An interlayer exciton in a magnetic field

The carriers' planes are d = 0.5 apart, so v = 1/√(r² + 0.25). In excitonic units the relative motion in the continuum plane has H = −½∇² + V, with V = −v + 0.0003125r² for equal masses and zero pseudomomentum in a field B = 0.05. Enclose E, the lowest level with angular momentum m = 1.

Bounds are rounded outwards (lower ones down, upper ones up), and coefficients so as to lower each tangent and raise the parabola. Gaps and percentages come from the printed numbers.

On radial functions, with measure r dr, H = −½(d²/dr² + (1/r)d/dr) + 0.5/r² + V. Near 0, v ≈ 2 − 4r², and far out v ≈ 1/r − 0.125/r³. Since V ≥ −1/r, the Coulomb level with no nodes, n = 3/2, gives E ≥ −1²/(2·1.5²) = −2/9. V is convex in 1/r, so it lies above its tangent at r = 2.3, −0.0143 − 0.9407/r. Hence E ≥ −0.0143 − 0.9407²/(2·1.5²) ≥ −0.211. V is concave in r², so it lies below the parabola −0.3794 + 0.008538r² that touches at r = 3.9. Its frequency is ω = √0.017076, so E ≤ −0.3794 + 2ω ≤ −0.118.

The positive function ψ = r (r + 0.39)^(0.1989) exp(−0.67r) has
  Hψ/ψ = V − 0.22445 + 0.24/r + 0.898263/(r + 0.39) + 0.079669395/(r + 0.39)².
Interval arithmetic shows that this exceeds −0.2 everywhere, so by Barta's theorem E does too.
Some values, each from the unrounded v:
r | r·v | V | tangent | parabola | Hψ/ψ
0.1 | 0.196 | −1.96 | −9.42 | −0.379 | 2.38
0.3 | 0.514 | −1.71 | −3.15 | −0.379 | 0.330
0.8 | 0.848 | −1.06 | −1.19 | −0.374 | −0.173
2 | 0.970 | −0.484 | −0.485 | −0.345 | −0.198
3 | 0.986 | −0.326 | −0.328 | −0.303 | −0.199
5 | 0.995 | −0.191 | −0.202 | −0.166 | −0.198
8 | 0.998 | −0.105 | −0.132 | 0.167 | −0.191
20 | 1.00 | 0.0750 | −0.0613 | 3.04 | −0.0932

Temple's E ≥ ⟨H⟩ − variance/(ρ − ⟨H⟩) needs a floor ρ under all but one level of m = 1. The tangent at r = 5.8, with n = 5/2, gives 0.0302 − 1.111²/(2·2.5²) ≥ −0.0686. That is used as ρ. The trial φ = r (1 + 0.91r)exp(−0.91r) has Hφ = r (1.6562 − 0.3767855r)exp(−0.91r) + Vφ, so ⟨H⟩ ≈ 0.2070 − 0.4043 + 0.0033 = −0.1940, the first term being kinetic, with variance 0.00105. Subtracting 0.00105/0.125 gives E ≥ −0.2024.

Lehmann's and Ritz's bounds from r (1 + αr)exp(−αr), with a geometric sequence of α chosen afresh in each row. The moments (uncertified) are Ritz's, and the variance is that of the mixture with the highest Temple bound. Gaps are relative to the last ⟨v⟩.
functions | first α | ratio | ⟨r⟩ | ⟨v⟩ | variance | lower | upper | gap/⟨v⟩ | seconds, given the α
1 | 0.91 | – | 2.97 | 0.404 | 0.0011 | −0.2024 | −0.1939 | 0.022 | 0.006
2 | 0.75 | 2 | 3.32 | 0.375 | 3.6e-5 | −0.19639 | −0.19615 | 6.3e-4 | 0.007
3 | 0.75 | 1.5 | 3.26 | 0.379 | 7.6e-6 | −0.196310 | −0.196254 | 1.5e-4 | 0.008
5 | 0.4 | 2 | 3.25 | 0.380 | 3.0e-6 | −0.196271 | −0.196249 | 5.8e-5 | 0.01
8 | 0.5 | 1.5 | 3.26 | 0.379 | 2.0e-8 | −0.19625906 | −0.19625893 | 3.4e-7 | 0.02

So −0.19625906 ≤ E ≤ −0.19625893. Half of the variance comes from r < 1.8 with one function, and from r < 9.5 with 8. Relative to ⟨v⟩, the earlier lower bounds fall short of the best upper one by 6.9% (Coulomb), 3.9% (tangent) and 0.99% (Barta).

Varying B:
B | tangent | parabola | lower | upper
0.0175 | −0.2125 | −0.1223 | −0.19992 | −0.19991
0.035 | −0.2119 | −0.1204 | −0.19837 | −0.19835
0.05 | −0.211 | −0.118 | −0.19626 | −0.19625
0.07 | −0.2093 | −0.1134 | −0.19245 | −0.19244
0.14 | −0.1995 | −0.0894 | −0.17175 | −0.17174